Three charges: a lower bound from the local energy, built term by term

Particles 1 and 2 move with masses 1 and 1 and charges −1 and −2, around a fixed particle 3 of charge 4. The distances of 1 and 2 from 3 are a and b, and from each other u. Throughout, ∇² stands for Σ∇ᵢ²/mᵢ and ∇f·∇g for Σ∇ᵢf·∇ᵢg/mᵢ, summed over the moving particles. E is the ground-state energy. In units with ħ = 1, in which the Coulomb energy of unit charges at unit distance is 1,
  H = −∇²/2 + V, with V = −4/a − 8/b + 2/u.
A large variational calculation gives E ≈ −34.4790 (computed), and the continuum starts at −32. The task is to prove a lower bound without a basis set.

The configurations are |a − b| ≤ u ≤ a + b. The cosines of the triangle's angles at 1, 2 and 3 are c₁ = (a² + u² − b²)/(2au), c₂ = (b² + u² − a²)/(2bu) and c = (a² + b² − u²)/(2ab). The lowest state is unique and has no nodes, so it is a function of a, b and u. With Δ = ∇²,
  |∇a|² = 1, |∇b|² = 1, |∇u|² = 2, ∇a·∇b = 0, ∇a·∇u = c₁, ∇b·∇u = c₂, Δa = 2/a, Δb = 2/b, Δu = 4/u.

The local energy of φ = exp(−S) is
  W = Hφ/φ = V + ΔS/2 − |∇S|²/2.
For any state ψ of this form, integration by parts gives ⟨ψ|H − W|ψ⟩ = ∫|∇ψ − ψ∇φ/φ|²/2 ≥ 0, so E ≥ inf W (Barta's inequality). Here S must be finite inside the region. It may have cusps, but no kink across a surface, which would add a delta function to W. W is concave in the coefficients of S, so optimizing them is a convex problem with one constraint for each configuration, and only a few constraints are active. Adding a multiple of f to S changes W at the rate Δf/2 − ∇S·∇f. It can raise the best bound by at most its coefficient times the sum of these rates, weighted by the active constraints' Lagrange multipliers. Limits are for ε → 0⁺. Where W diverges, the constraint is that its leading coefficient is not negative, and the rates are those of that coefficient. The rates use the printed coefficients. Multipliers and optimized values are only computed. The multipliers add up to 1, apart from those where W diverges, and negligible ones are left out. “Proved” means that W ≥ the bound, with its denominators cleared, was verified rigorously for all configurations by Bernstein subdivision. Proved bounds are rounded down, and the gaps and their percentages come from the bounds and E as printed.

Start with S = αa + βb + γu, for which
  W = (α − 4)/a + (β − 8)/b + 2(γ + 1)/u − α²/2 − β²/2 − γ² − αγc₁ − βγc₂.
With γ = 0, β = 8 and α = 4, E ≥ −40 is proved, which leaves a gap of 5.5 to the computed E.
At the optimum, the active constraints are:
  (1) a = 0.5, b = 1/ε + 0.5, u = 1/ε (particle 2 far away, in line on the same side of 3): W → −α²/2 + αγ − β²/2 − βγ − γ² + 2α − 8, multiplier 0.5
  (2) a = 1/ε + 0.5, b = 0.5, u = 1/ε (particle 1 far away, in line on the same side of 3): W → −α²/2 − αγ − β²/2 + βγ − γ² + 2β − 16, multiplier 0.5
  (3) a = 0.5 + ε, b = ε, u = 0.5 (particle 2 at 3, in line on the same side of 3): εW → β − 8, multiplier 7
  (4) a = ε, b = 0.5 + ε, u = 0.5 (particle 1 at 3, in line on the same side of 3): εW → α − 4, multiplier 3
Constraint (1) lies on a = ℓ, b = 1/ε + ℓ, u = 1/ε for some ℓ, where
  W → (α − 4)/ℓ − (α − γ)²/2 − (β + γ)²/2.

Each new term comes from a scan of simple ones, with constants sized from the variational wave function. Every candidate in turn is added, with all the coefficients roughly optimized, and one is picked by how much of the gap it closes, with a penalty for a long Δf. The other candidates shown are sampled afterwards, favouring those that gain, but leaving out any that beat it or nearly tie. Pairs of the candidates shown are tried too, though some may be skipped. A pair is kept only if it looks clearly better than those tried that include the term picked and have no tiny coefficient. The search also tries dropping a term that it added earlier, or changing any constant in it. These tries are reported only when they are adopted.

Round 1. About 180 candidates are tried for a term δf, including these:
  f = au/(a + u), Δf = 2(2a⁴ + a³u − ab²u + au³ + u⁴)/(au(a + u)³).
  f = 1/(5 + a + b + u), Δf = −2/(a(5 + a + b + u)²) − 2/(b(5 + a + b + u)²) − 4/(u(5 + a + b + u)²) + 4(2 + c₁ + c₂)/(5 + a + b + u)³.
  f = ln(0.5 + a + b − u), Δf = 2/(a(0.5 + a + b − u)) + 2/(b(0.5 + a + b − u)) − 4/(u(0.5 + a + b − u)) − 2(2 − c₁ − c₂)/(0.5 + a + b − u)².
  f = b²/(0.2 + b), Δf = 6/(0.2 + b) − 6b/(0.2 + b)² + 2b²/(0.2 + b)³.
  f = b²/(a + u), Δf = 6/(a + u) − 2b²/(a(a + u)²) − 4b²/(u(a + u)²) − 4bc₂/(a + u)² + 2b²(3 + 2c₁)/(a + u)³.
  f = ab/(a + b), Δf = 2(a⁴ + b⁴)/(ab(a + b)³).
With all the coefficients optimized again:
  f | rates at (1), (2), (3), (4) | weighted sum | best δ | bound
  au/(a + u) | −2, 0, 0, 1 | 2 | 0.57 | −39.2
  1/(5 + a + b + u) | 0, 0, −0.028, −0.028 | −0.28 | no gain (meaning under about 1% of what is left to gain)
  ln(0.5 + a + b − u) | −4.9, −10, 2, 2 | 13 | no gain
  b²/(0.2 + b) | −8, −5.4, 0, 0 | −6.7 | no gain
  b²/(a + u) | −10, 0, 0, −1 | −8 | −0.49 | −38.6
  ab/(a + b) | −2, −6, 1, 1 | 6 | 0.55 | −38.1
Keep ab/(a + b), so that S = αa + βb + γu + δab/(a + b).
With δ = 0.54, γ = 0, β = 7.47 and α = 3.5, E ≥ −38.3 is proved, which leaves a gap of 3.8.
At the optimum, the active constraints are:
  (1) a = 1/ε² + 1/ε, b = 1/ε, u = 1/ε² (both far away, in line on the same side of 3): W → −α²/2 − αγ − β²/2 + βγ − βδ − γ² + γδ − δ²/2, multiplier 0.6
  (2) a = 1/ε², b = 1/ε, u = 1/ε² + 1/ε (both far away, in line on opposite sides of 3): W → −α²/2 − αγ − β²/2 − βγ − βδ − γ² − γδ − δ²/2, multiplier 0.4
  (3) a = ε, b = 0.095ε, u = 1.095ε (both at 3, in line on opposite sides of 3): the coefficient of 1/ε in W, multiplier 0.74
  (4) a = 0.09ε, b = ε, u = 1.09ε (both at 3, in line on opposite sides of 3): the coefficient of 1/ε in W, multiplier 0.24

Round 2. About 180 candidates are tried for a term ηf, including these:
  f = ln(2 + a), Δf = 2/(a(2 + a)) − 1/(2 + a)².
  f = abu/(2 + a + b + u)³.
  f = ln(0.3 + (b − u)²), Δf = 4(b − u)/(b(0.3 + (b − u)²)) − 8(b − u)/(u(0.3 + (b − u)²)) + 2(3 − 2c₂)/(0.3 + (b − u)²) + 4(2c₂ − 3)(b − u)²/(0.3 + (b − u)²)².
  f = ln(0.2 + a), Δf = 2/(a(0.2 + a)) − 1/(0.2 + a)².
  f = bu/(b + u), Δf = −2(a²bu − 2b⁴ − b³u − bu³ − u⁴)/(bu(b + u)³).
  f = a²/(2 + a), Δf = 6/(2 + a) − 6a/(2 + a)² + 2a²/(2 + a)³.
  f = au/(3 + a + u), Δf = 4a/(u(3 + a + u)) + 2u/(a(3 + a + u)) + 2c₁/(3 + a + u) − 2a(4 + c₁)/(3 + a + u)² − 2u(2 + c₁)/(3 + a + u)² + 2au(3 + 2c₁)/(3 + a + u)³.
With all the coefficients optimized again:
  f | rates at (1), (2), (3), (4) | weighted sum | best η | bound
  ln(2 + a) | 0, 0, 0.5, 5.6 | 1.7 | 3.4 | −36.1
  abu/(2 + a + b + u)³ | 0, 0, 0, 0 | 0 | no gain
  ln(0.3 + (b − u)²) | 0, 0, 0, 0 | 0 | no gain
  ln(0.2 + a) | 0, 0, 5, 56 | 17 | 0.35 | −36.6
  bu/(b + u) | −8.0, −8.0, 8.3, 0.58 | −1.7 | −0.28 | −37.7
  a²/(2 + a) | −3.5, −3.5, 0, 0 | −3.5 | −1.4 | −36.2
  au/(3 + a + u) | 0.25, −3.8, 0, 0 | −1.4 | no gain
Keep ln(2 + a), so that S = αa + βb + γu + δab/(a + b) + η ln(2 + a).
With η = 3, δ = 0.7, γ = −0.05, β = 7.48 and α = 1.92, E ≥ −36.14 is proved, which leaves a gap of 1.7.
At the optimum, the active constraints are:
  (1) a = 0.232, b = 0.084, u = 0.316 (in line on opposite sides of 3): multiplier 0.41997
  (2) a = 1.08, b = 0.13, u = 0.95 (in line on the same side of 3): multiplier 0.36
  (3) a = 0.2, b = 1/ε + 0.2, u = 1/ε (particle 2 far away, in line on the same side of 3): multiplier 0.22
  (4) a = 0.006, b = 0.009, u = 0.015 (in line on opposite sides of 3): multiplier 0.00003

Round 3. About 180 candidates are tried for a term ζf, including these:
  f = (a − b)/(0.5 + u), Δf = 2/(a(0.5 + u)) − 2/(b(0.5 + u)) − 4(a − b)/(u(0.5 + u)²) + 2(c₂ − c₁)/(0.5 + u)² + 4(a − b)/(0.5 + u)³.
  f = a²/(0.3 + b + u), Δf = 6/(0.3 + b + u) − 2a²/(b(0.3 + b + u)²) − 4a²/(u(0.3 + b + u)²) − 4ac₁/(0.3 + b + u)² + 2a²(3 + 2c₂)/(0.3 + b + u)³.
  f = ln(0.5 − a + b + u), Δf = −2/(a(0.5 − a + b + u)) + 2/(b(0.5 − a + b + u)) + 4/(u(0.5 − a + b + u)) − 2(2 − c₁ + c₂)/(0.5 − a + b + u)².
  f = abu/(0.5 + a + b + u)³.
With all the coefficients optimized again:
  f | rates at (1), (2), (3), (4) | weighted sum | best ζ | bound
  (a − b)/(0.5 + u) | −2.1, −4.7, 0, 120 | −2.6 | −0.22 | −35.85
  a²/(0.3 + b + u) | 2.0, −7.2, 0, 8.9 | −1.8 | −0.22 | −35.88
  ln(0.5 − a + b + u) | −7.0, 18, 0, 110 | 3.5 | 0.093 | −35.91
  abu/(0.5 + a + b + u)³ | 0.028, −0.078, 0, 0.32 | −0.016 | no gain
Keep (a − b)/(0.5 + u), so that S = αa + βb + γu + δab/(a + b) + η ln(2 + a) + ζ(a − b)/(0.5 + u).
With ζ = −0.2, η = 7, δ = 0.6, γ = −0.17, β = 7.4 and α = 0.4, E ≥ −35.9 is proved, which leaves a gap of 1.4.
At the optimum, the active constraints are:
  (1) a = 0.369, b = 0.113, u = 0.482 (in line on opposite sides of 3): multiplier 0.46
  (2) a = 0.928, b = 0.109, u = 0.819 (in line on the same side of 3): multiplier 0.38
  (3) a = 0.115, b = 0.604, u = 0.489 (in line on the same side of 3): multiplier 0.16
  (4) a = 1/ε + ε, b = ε, u = 1/ε (particle 2 at 3, particle 1 far away, in line on the same side of 3): εW → β + δ − 8, multiplier 0.011

Round 4. About 180 candidates are tried for a term κf, including these:
  f = ln(1/200 + (u − a)²), Δf = −4(u − a)/(a(1/200 + (u − a)²)) + 8(u − a)/(u(1/200 + (u − a)²)) + 2(3 − 2c₁)/(1/200 + (u − a)²) + 4(2c₁ − 3)(u − a)²/(1/200 + (u − a)²)².
  f = ln(2 + a²), Δf = 6/(2 + a²) − 4a²/(2 + a²)².
  f = a²/(1 + b + u)², Δf = 6/(1 + b + u)² − 4a²/(b(1 + b + u)³) − 8a²/(u(1 + b + u)³) − 8ac₁/(1 + b + u)³ + 6a²(3 + 2c₂)/(1 + b + u)⁴.
  f = (u − a)/(0.5 + a + u), Δf = −2/(a(0.5 + a + u)) + 4/(u(0.5 + a + u)) − 2(u − a)/(a(0.5 + a + u)²) − 4(u − a)/(u(0.5 + a + u)²) − 2/(0.5 + a + u)² + 2(3 + 2c₁)(u − a)/(0.5 + a + u)³.
  f = au/(a + u).
  f = b²/(0.5 + a + b + u), Δf = 6/(0.5 + a + b + u) − 2b²/(a(0.5 + a + b + u)²) − 4b²/(u(0.5 + a + b + u)²) − 2b(3 + 2c₂)/(0.5 + a + b + u)² + 4b²(2 + c₁ + c₂)/(0.5 + a + b + u)³.
With all the coefficients optimized again:
  f | rates at (1), (2), (3), (4) | weighted sum | best κ | bound
  ln(1/200 + (u − a)²) | −110, −150, −50, 0 | −120 | −0.00023 | −35.83
  ln(2 + a²) | 0.29, −0.83, 1.0, 0 | −0.022 | no gain
  a²/(1 + b + u)² | 0.63, −3.0, 0.54, 0 | −0.76 | −0.89 | −35.66
  (u − a)/(0.5 + a + u) | −4.6, 4.1, −5.4, 0 | −1.4 | −0.39 | −35.55
  au/(a + u) | −1.63, 1.76, 1.26, 0 | 0.12 | 0.38 | −35.82
  b²/(0.5 + a + b + u) | 0.70, 0.51, −3.9, 0 | −0.11 | no gain
Keep (u − a)/(0.5 + a + u), so that S = αa + βb + γu + δab/(a + b) + η ln(2 + a) + ζ(a − b)/(0.5 + u) + κ(u − a)/(0.5 + a + u).
With κ = −0.4, ζ = −0.29, η = 7, δ = 0.7, γ = 0, β = 7.3 and α = 0.03, E ≥ −35.57 is proved, which leaves a gap of 1.1.
At the optimum, the active constraints are:
  (1) a = 0.592, b = 0.124, u = 0.59 (83° apart as seen from 3): multiplier 0.85
  (2) a = 0.15, b = 0.61, u = 0.46 (in line on the same side of 3): multiplier 0.06
  (3) a = 0.17, b = 1/ε, u = 1/ε + 0.17 (particle 2 far away, in line on opposite sides of 3): multiplier 0.05
  (4) a = 0.19, b = 2.59, u = 2.4 (in line on the same side of 3): multiplier 0.04
  (5) a = 1/ε + ε, b = ε, u = 1/ε (particle 2 at 3, particle 1 far away, in line on the same side of 3): εW → β + δ − 8, multiplier 0.57
  (6) a = 0.83ε, b = ε, u = 1.83ε (both at 3, in line on opposite sides of 3): the coefficient of 1/ε in W, multiplier 0.42
Constraint (3) lies on a = ℓ, b = 1/ε, u = 1/ε + ℓ for some ℓ, where
  W → (α + δ − 4)/ℓ − (β + γ)²/2 + η/(ℓ(2 + ℓ)) − η/(2(2 + ℓ)²) − (α + γ + δ + η/(2 + ℓ))²/2.

Round 5. About 170 candidates are tried for a term νf, including these:
  f = (b − u)³/(0.2 + a)², Δf = 6(b − u)²/(b(0.2 + a)²) − 12(b − u)²/(u(0.2 + a)²) + 6(3 − 2c₂)(b − u)/(0.2 + a)² − 4(b − u)³/(a(0.2 + a)³) + 12c₁(b − u)²/(0.2 + a)³ + 6(b − u)³/(0.2 + a)⁴.
  f = ab/(2 + a + b)², Δf = 2a/(b(2 + a + b)²) + 2b/(a(2 + a + b)²) − 8a/(2 + a + b)³ − 8b/(2 + a + b)³ + 12ab/(2 + a + b)⁴.
  f = 1/(0.3 + a + b), Δf = −2/(a(0.3 + a + b)²) − 2/(b(0.3 + a + b)²) + 4/(0.3 + a + b)³.
  f = au/(1 + a + u)², Δf = 4a/(u(1 + a + u)²) + 2u/(a(1 + a + u)²) + 2c₁/(1 + a + u)² − 4a(4 + c₁)/(1 + a + u)³ − 4u(2 + c₁)/(1 + a + u)³ + 6au(3 + 2c₁)/(1 + a + u)⁴.
  f = ab/(0.3 + a + b)², Δf = 2a/(b(0.3 + a + b)²) + 2b/(a(0.3 + a + b)²) − 8a/(0.3 + a + b)³ − 8b/(0.3 + a + b)³ + 12ab/(0.3 + a + b)⁴.
  f = au/(3 + a + u).
With all the coefficients optimized again:
  f | rates at (1), (2), (3), (4), (5), (6) | weighted sum | best ν | bound
  (b − u)³/(0.2 + a)² | −5.1, −3.0, 1.8, −2.5, 3, 0 | −2.8 | −0.0056 | −35.54
  ab/(2 + a + b)² | −0.070, 0.045, 0, 0.083, 0, 0 | −0.053 | −0.46 | −35.54
  1/(0.3 + a + b) | 2.8, 4.5, 0, 0.67, 0, −24 | −7.4 | −0.010 | −35.51
  au/(1 + a + u)² | −0.17, −0.050, 0, 0.13, 0, 0 | −0.14 | −0.74 | −35.49
  ab/(0.3 + a + b)² | −0.92, 0.19, 0, 0.22, 0, 0 | −0.76 | −0.77 | −35.34
  au/(3 + a + u) | 0.011, 0.054, 1.9, 0.26, 0, 0 | 0.12 | no gain
Keep ab/(0.3 + a + b)², so that S = αa + βb + γu + δab/(a + b) + η ln(2 + a) + ζ(a − b)/(0.5 + u) + κ(u − a)/(0.5 + a + u) + νab/(0.3 + a + b)².
With ν = −0.7, κ = −0.43, ζ = −0.31, η = 7, δ = 1.1, γ = 0.015, β = 7.26 and α = 0.05, E ≥ −35.37 is proved, which leaves a gap of 0.89.
At the optimum, the active constraints are:
  (1) a = 0.674, b = 0.119, u = 0.715 (105° apart as seen from 3): multiplier 0.61
  (2) a = 0.176, b = 0.732, u = 0.556 (in line on the same side of 3): multiplier 0.19
  (3) a = 0.451, b = 0.072, u = 0.379 (in line on the same side of 3): multiplier 0.15
  (4) a = 0.3, b = 1/ε, u = 1/ε + 0.3 (particle 2 far away, in line on opposite sides of 3): multiplier 0.02
  (5) a = 1/ε², b = 1/ε, u = 1/ε² + 1/ε (both far away, in line on opposite sides of 3): W → −α²/2 − αγ − β²/2 − βγ − βδ − γ² − γδ − δ²/2, multiplier 0.01
  (6) a = 0.06, b = 0.17, u = 0.11 (in line on the same side of 3): multiplier 0.01
  (7) a = 0.025, b = 0.025, u = 0.05 (in line on opposite sides of 3): multiplier 0.01

Round 6. About 160 candidates are tried for a term τf, including these:
  f = (b − u)²/(0.3 + b + u)², Δf = 4(b − u)/(b(0.3 + b + u)²) − 8(b − u)/(u(0.3 + b + u)²) + 2(3 − 2c₂)/(0.3 + b + u)² − 4(b − u)²/(b(0.3 + b + u)³) − 8(b − u)²/(u(0.3 + b + u)³) + 8(b − u)/(0.3 + b + u)³ + 6(3 + 2c₂)(b − u)²/(0.3 + b + u)⁴.
  f = ln(0.3 + a + b), Δf = 2/(a(0.3 + a + b)) + 2/(b(0.3 + a + b)) − 2/(0.3 + a + b)².
  f = bu/(1 + b + u), Δf = 4b/(u(1 + b + u)) + 2u/(b(1 + b + u)) + 2c₂/(1 + b + u) − 2b(4 + c₂)/(1 + b + u)² − 2u(2 + c₂)/(1 + b + u)² + 2bu(3 + 2c₂)/(1 + b + u)³.
  f = 1/(0.3 + a + b).
  f = ln(0.5 + a), Δf = 2/(a(0.5 + a)) − 1/(0.5 + a)².
  f = ln(0.3 + a − b + u), Δf = 2/(a(0.3 + a − b + u)) − 2/(b(0.3 + a − b + u)) + 4/(u(0.3 + a − b + u)) − 2(2 + c₁ − c₂)/(0.3 + a − b + u)².
  f = b²/(a + u).
With all the coefficients optimized again:
  f | best τ | bound
  (b − u)²/(0.3 + b + u)² | 0.054 | −35.32
  ln(0.3 + a + b) | 0.020 | −35.33
  bu/(1 + b + u) | −0.42 | −35.30
  1/(0.3 + a + b) | −0.0066 | −35.33
  ln(0.5 + a) | 0.35 | −35.32
  ln(0.3 + a − b + u) | 0.24 | −34.96
  b²/(a + u) | −0.22 | −35.16
Keep ln(0.3 + a − b + u), so that S = αa + βb + γu + δab/(a + b) + η ln(2 + a) + ζ(a − b)/(0.5 + u) + κ(u − a)/(0.5 + a + u) + νab/(0.3 + a + b)² + τ ln(0.3 + a − b + u).
With τ = 0.24, ν = −0.9, κ = −0.72, ζ = −0.75, η = 5.4, δ = 0.9, γ = −0.192, β = 7.26 and α = 0.59, E ≥ −34.99 is proved, which leaves a gap of 0.51.

In all, S = 0.59a + 7.26b − 0.192u + 0.9ab/(a + b) + 5.4 ln(2 + a) − 0.75(a − b)/(0.5 + u) − 0.72(u − a)/(0.5 + a + u) − 0.9ab/(0.3 + a + b)² + 0.24 ln(0.3 + a − b + u)
gives E ≥ −34.99. The gap is 9.3% of the first one, and 21% of the binding energy. Optimized, all the terms give −34.96, and leaving out one that was added earlier would give:
  without ab/(a + b): −37.2
  without ln(2 + a): −36.13
  without (a − b)/(0.5 + u): −36.00
  without (u − a)/(0.5 + a + u): −35.62
  without ab/(0.3 + a + b)²: −35.50